Rydberg blockade on a king's graph with vacancies (28 atoms), at detuning Δ = 1

28 atoms sit on a square grid of spacing 1 (dots are empty):
  1  2  .  3  4  5
  6  7  .  .  8  9
 10  . 11 12 13  .
 14 15 16 17  .  .
 18  . 19 20 21 22
 23 24 25 26 27 28
A radius of 1.6 blockades 62 pairs. No such pair may be doubly excited. In units of half the Rabi frequency, H = −Σ σˣᵢ − Δk on the allowed configurations, where k counts excited atoms and Δ = 1. Bound the lowest energy E₀.

Bounds, including those on Hψ/ψ, ⟨k⟩ and the cliques' levels, are rounded outwards (lower ones down, upper ones up). Widths come from the printed bounds.

Keeping the blockade only inside the cliques {1,2,6,7}, {3}, {4,5,8,9}, {10,14,15}, {11,12,16,17}, {13}, {18,23,24}, {19,20,25,26}, {21,22,27,28} enlarges the space, which can only lower the energy. Each clique is then a superatom whose drive grows as √size, with lowest level −(1 + √(1 + 4×4))/2 > −2.562, −(1 + √(1 + 4×3))/2 > −2.303 and −(1 + √(1 + 4×1))/2 > −1.619, so E₀ ≥ −5×2.562 − 2×2.303 − 2×1.619 = −20.654.

Off-diagonal elements are ≤ 0, so E₀ ≥ min Hψ/ψ for any ψ > 0 (Barta). The N(k) configurations with k excitations leave at most F(k) atoms free to be excited. Take ψ = 0.75ᵏ. Then Hψ/ψ (last column) is lowest for an excited set that leaves the most free:
k | N | such a set | its free atoms | F | −k/0.75 − k − 0.75F ≥
0 | 1 | {} | {1…28} | 28 | −21
1 | 28 | {3} | {1,2,5,6,7,9…28} | 25 | −21.09
2 | 316 | {3,5} | {1,2,6,7,10…28} | 23 | −21.92
3 | 1865 | {3,5,13} | {1,2,6,7,10,11,14,15,16,18…28} | 20 | −22
4 | 6238 | {3,5,13,23} | {1,2,6,7,10,11,14,15,16,19,20,21,22,25,26,27,28} | 17 | −22.09
5 | 12,002 | {3,5,13,14,23} | {1,2,6,7,11,16,19,20,21,22,25,26,27,28} | 14 | −22.17
6 | 12,960 | {1,3,5,10,11,13} | {18…28} | 11 | −22.25
7 | 7384 | {1,3,5,10,11,13,18} | {19,20,21,22,25,26,27,28} | 8 | −22.34
8 | 1950 | {1,3,5,10,11,13,18,19} | {21,22,27,28} | 4 | −21.67
9 | 164 | {1,3,5,10,11,13,18,19,21} | {} | 0 | −21
So this ψ gives E₀ ≥ −22.34. From above, ψ = 0.75ᵏ weights the rows by N×0.5625ᵏ ≈ 1, 15.8, 100, 332, 625, 676, 411, 132, 19.5, 0.925. The unrounded weights give ⟨k⟩ ≥ 4.601, so E₀ ≤ −(1 + 2/0.75)⟨k⟩ ≤ −16.87.

Now let ψ be any function of k. Barta gives E₀ ≥ −22.12 if every ratio r(k) = ψ(k+1)/ψ(k) has F(k)r(k) ≤ 22.12 − k − k/r(k−1). Rounding each down:
  r(0) = 22.12/28 → 0.79
  r(1) = (22.12 − 1 − 1/0.79)/25 → 0.7941
  r(2) = (22.12 − 2 − 2/0.7941)/23 → 0.7652
  r(3) = (22.12 − 3 − 3/0.7652)/20 → 0.7599
  r(4) = (22.12 − 4 − 4/0.7599)/17 → 0.7562
  r(5) = (22.12 − 5 − 5/0.7562)/14 → 0.7505
  r(6) = (22.12 − 6 − 6/0.7505)/11 → 0.7386
  r(7) = (22.12 − 7 − 7/0.7386)/8 → 0.7053
  r(8) = (22.12 − 8 − 8/0.7053)/4 → 0.6943
and finally 22.12 − 9 − 9/0.6943 ≈ 0.16 ≥ 0. This is a tridiagonal eigenproblem with squared off-diagonals (k+1)F(k) = 28, 50, 69, 80, 85, 84, 77, 64, 36. Rayleigh's upper bound replaces F(k) by its mean (k+1)N(k+1)/N(k), giving 28, 2²×316/28 ≈ 45.1, 3²×1865/316 ≈ 53.1, 4²×6238/1865 ≈ 53.5, 5²×12002/6238 ≈ 48.1, 6²×12960/12002 ≈ 38.9, 7²×7384/12960 ≈ 27.9, 8²×1950/7384 ≈ 16.9, 9²×164/1950 ≈ 6.81.

Barta's and Rayleigh's bounds, each optimized separately, with parameters counted after symmetry and widths relative to the 8.9034 that driving provably gains below −9:
  ψ(k), from the two tridiagonal eigenvalues (9 parameters): [−22.1156, −16.9259], 58%
  a factor per excited atom (26 parameters, 0.6 s): [−19.8853, −17.8142], 23%
  × a function of k (34 parameters, 0.8 s): [−19.6303, −17.8219], 20%
  × a factor per free atom (55 parameters, 4 s): [−18.3217, −17.8947], 4.8%
  eigenvector (all 42,908 configurations, 0.1 s): [−17.9035, −17.9034]

Eigenvectors also give E₀ ≥ −16.5815 at Δ = 0.75 and −19.3465 at 1.25. By concavity in Δ, the ground state's ⟨k⟩ lies between 4(17.9034 − 16.5815) = 5.2876 and 4(19.3465 − 17.9034) = 5.7724.